Bose–Bose mixture on the triangular bilayer at filling 1/2 + 1/2

Each site of the infinite triangular bilayer (one layer directly above the other) holds any number of bosons a and b, with n = n_a + n_b. A site has 6 in-plane bonds and 1 interlayer bond.
H = −Σ_in-plane K_ij − 3 Σ_interlayer K_ij + Σ u_i, with K_ij = a_i†a_j + b_i†b_j + h.c. and u = 15n_a(n_a − 1) + 15n_b(n_b − 1) − 15n_a n_b.
Bound e, the lowest energy per site at mean density ⟨n_a⟩ = 1/2 and ⟨n_b⟩ = 1/2.

Bounds and percentage ranges are rounded outwards (lower ends down, upper ends up). Gaps and other percentages come from the printed numbers.

Anderson's bound writes H as a sum of overlapping cluster Hamiltonians h, each at least its lowest level. A chemical potential handles the density: replacing u by v = u + 10.2n shifts e by 10.2. Each h conserves N = Σ n, so small N can be diagonalized (levels at or near the minimum are rounded down, to certified floors). For the tail of large N, h is bounded by a sum of one-site floors, since ±K_ij ≤ n_i + n_j, and minimizing over the composition gives u ≥ (15/4)n² − 15n.
An in-plane bond has h = −K₁₂ + (1/9)(v₁ + v₂). On |a, b⟩, |ab, 0⟩ (symmetrized) it is [34/15, −2; −2, 0.6]. For N = 0…6 the lowest levels, with their (N_a, N_b), are 0, 0.133 (1, 0), −0.7334 (1, 1), −0.288 (2, 1), −0.723 (2, 2), 0.643 (3, 2), 1.15 (3, 3). For whole n the floor is (5/12)n² − (23/15)n ≥ n − 3.85 on each end, so h ≥ N − 7.7, which is at least −0.7 from N = 7 on.
An interlayer bond has 3 times the h of an in-plane bond.
So e ≥ −10.2 + 3 × (−0.7334) + 1/2 × (−2.2002) ≥ −13.501.

Trial states bound e from above. The best Gutzwiller product of one-site states that was found has probabilities P(0), P(1), … ≈ 0.366, 0.308, 0.288, 0.035, 0.003, <0.001, … with |⟨a⟩| = 0.60 and |⟨b⟩| = 0.60. From its unrounded amplitudes, on-site energy −3.888 and hopping −6.548 give e ≤ −10.436. Products of clusters of 2 sites, holding all the interlayer bonds, give −10.567.

In the table, a cluster's bonds first have equal weights within a class, each with its share of its ends. Then each u, n_a, n_b and bond gets its own weight. The chemical potential is optimized for every entry. Sectors up to the listed N (lower for a row's smaller clusters) are certified one by one, on symmetric states, which hold the lowest level by Perron–Frobenius. Gaps from the reweighted bounds to −10.567 are relative to T = 6.58, the size of the hopping energy in the cluster product.
clusters | sites | N ≤ | states in the largest sector | e ≥ (equal) | e ≥ (reweighted) | gap | seconds
bonds | 2, 2 | 18 | 50 | −13.501 | −13.501 | 45% | 1
pairs of adjacent bonds of one class + interlayer bonds | 3, 2 | 11 | 300 | −12.669 | −12.620 | 31% | 1
triangles + interlayer bonds | 3, 2 | 11 | 104 | −12.605 | −12.585 | 31% | 0.6
two triangles on one bond + interlayer bonds | 4, 2 | 14 | 3800 | −12.384 | −12.331 | 27% | 5

Once averaged over the lattice's symmetries, a state has the same ⟨n⟩, ⟨u⟩ and ⟨K⟩ throughout each class, and reweighting exploits that. The optimum of the equally weighted two triangles on one bond + interlayer bonds has these uncertified averages:
part | averages | its best share of the class's u or K
α: 2 sites of degree 2 | ⟨n⟩ = 1.00, ⟨u⟩ = −4.68 | 0.20
β: 2 sites of degree 3 | ⟨n⟩ = 1.00, ⟨u⟩ = −4.38 | 0.57
4 in-plane bonds α–β | ⟨K⟩ = 1.63 | 0.68
1 in-plane bond β–β | ⟨K⟩ = 1.62 | 0.32
γ: 2 sites of degree 1 | ⟨n⟩ = 1.00, ⟨u⟩ = −5.19 | 0.23
1 interlayer bond γ–γ | ⟨K⟩ = 1.85 | 1.00
After reweighting, ⟨u⟩ = −4.81 on sites, ⟨K⟩ = 1.55 on in-plane bonds and ⟨K⟩ = 1.92 on interlayer bonds. Leaving the weights of n, of u or of the bonds unoptimized gives −12.350, −12.384 or −12.345. With all weights free, also making equivalent sites agree on every P(n) up to n = 4 gives −12.219. Thus −12.219 ≤ e ≤ −10.567, and the Gutzwiller bound is too high by 1.9% to 28% of T.

With the hopping scaled by s, using reweighted triangles + interlayer bonds:
s | e ≥ | Gutzwiller e ≤
1/4 | −7.921 | −7.499
1/2 | −9.102 | −7.768
3/4 | −10.733 | −8.913
5/4 | −14.550 | −12.152
3/2 | −16.578 | −13.987
2 | −20.738 | −17.871
As e is concave in s, the true hopping energy at s = 1 is at least (−20.738 + 10.567)/1 = −10.171 and at most (−10.567 + 7.921)/0.75 = −3.528.